Relaxation rate of a birth–death process with pairwise autocatalysis

A count n = 0, 1, 2, … rises by one at rate b(n) = 4 + 0.1n(n − 1) (inflow + pairwise autocatalysis) and falls by one at rate d(n) = 0.05n(n − 1)(n − 2) + 4n²/(n² + 16) (three-body loss + sigmoidal predation). Bound the generator's gap Δ, with no cut-off on n.

Bounds are rounded outwards (lower ones down, upper ones up), and the constant B in Hardy's inequality is rounded up. Percentages come from the printed bounds.

For any observable f, the differences f(n+1) − f(n) decay under a tridiagonal matrix whose row n is −d(n), a(n) = b(n) + d(n+1), −b(n+1). Constants drop out, so its lowest level is Δ. A positive trial vector with successive ratios v(n) gives Chen's Barta-type bound Δ ≥ inf κ(n), κ = a(n) − d(n)/v(n−1) − b(n+1)v(n).
With v = 1, κ = (3n⁶ − n⁵ + 85n⁴ − 135n³ + 592n² + 656n + 1280)/[20(n² + 2n + 17)(n² + 16)], and runs 4/17, 31/85, 0.54, 0.86, 59/41, 2.33, …. Its least value is at n = 0, so Δ ≥ 4/17.

From π(n+1)/π(n) = b(n)/d(n+1), the equilibrium π runs 0.00081, 0.0137, 0.0687, 0.1658, 0.2383, 0.2278, 0.1559, 0.0807, 0.0331, 0.0111, 0.0032, …, with median 5. Hardy's inequality gives Δ ≥ 1/(4B), where B is the largest product of a tail's probability and the resistance Σ1/(πb) between it and the median. From the unrounded π, the largest on each side are 0.249 × 2.12 for n ≤ 3 and 0.129 × 1.65 for n ≥ 7. So Δ ≥ 1/(4 × 0.528) ≥ 0.473.

To force κ ≥ x, take p(n) = b(n+1)v(n) from the pivots p(n) = a(n) − x − b(n)d(n)/p(n−1). Long values of b, d and a are shown to five digits, but used unrounded:
n | b | d | a | p at x = 1.74, rounded down | at 1.75, up
0 | 4 | 0 | 72/17 | 2.495 | 2.486
1 | 4 | 4/17 | 4.8 | 2.682 | 2.672
2 | 4.2 | 0.8 | 5.94 | 2.947 | 2.933
3 | 4.6 | 1.74 | 7.8 | 3.344 | 3.322
4 | 5.2 | 3.2 | 2181/205 | 3.922 | 3.88
5 | 6 | 223/41 | 192/13 | 4.708 | 4.609
6 | 7 | 114/13 | 2667/130 | 5.737 | 5.447
7 | 8.2 | 1757/130 | 28.2 | 7.142 | 6.104
8 | 9.6 | 20 | 38.140 | 9.516 | 4.936
9 | 11.2 | 28.540 | 7344/145 | 15.31 | −15.86
10 | 13 | 1144/29 | 66.033 | – | –
As p(9) ≥ b(10), continue with v = 1. Then κ(10 + j) − 1.74 ≥ (15j⁶ + 895j⁵ + 22501j⁴ + 304017j³ + 2317128j² + 9389172j + 15644992)/[100(j² + 20j + 116)(j² + 22j + 137)] ≥ 0, so Δ ≥ 1.74. The pivot −15.86 shows that a finite block has a level at or below 1.75, so Δ ≤ 1.75.

The same two tests, with x optimized:
pivots kept | tail v | Δ ≥ | Δ ≤ | width over the best upper bound | seconds
2 | 1 | 0.357 | 3.51 | 181% | 0.2
4 | 1 | 0.742 | 2.51 | 101% | 0.2
6 | 1 | 1.40 | 1.98 | 33% | 0.2
8 | 1 | 1.710 | 1.783 | 4.2% | 0.2
10 | 1 | 1.7418 | 1.7468 | 0.29% | 0.2
12 | 1 | 1.74350 | 1.74372 | 0.013% | 0.2
14 | 1 | 1.74356 | 1.74357 | <0.001% | 0.2

So 1.74356 ≤ Δ ≤ 1.74357, a width of under 0.001% of the upper bound. Hardy reaches 27% of that bound, and v = 1 reaches 13%. The test function n has ⟨b⟩/Var n ≈ 5.97/2.71, about 1.26 times that bound (uncertified).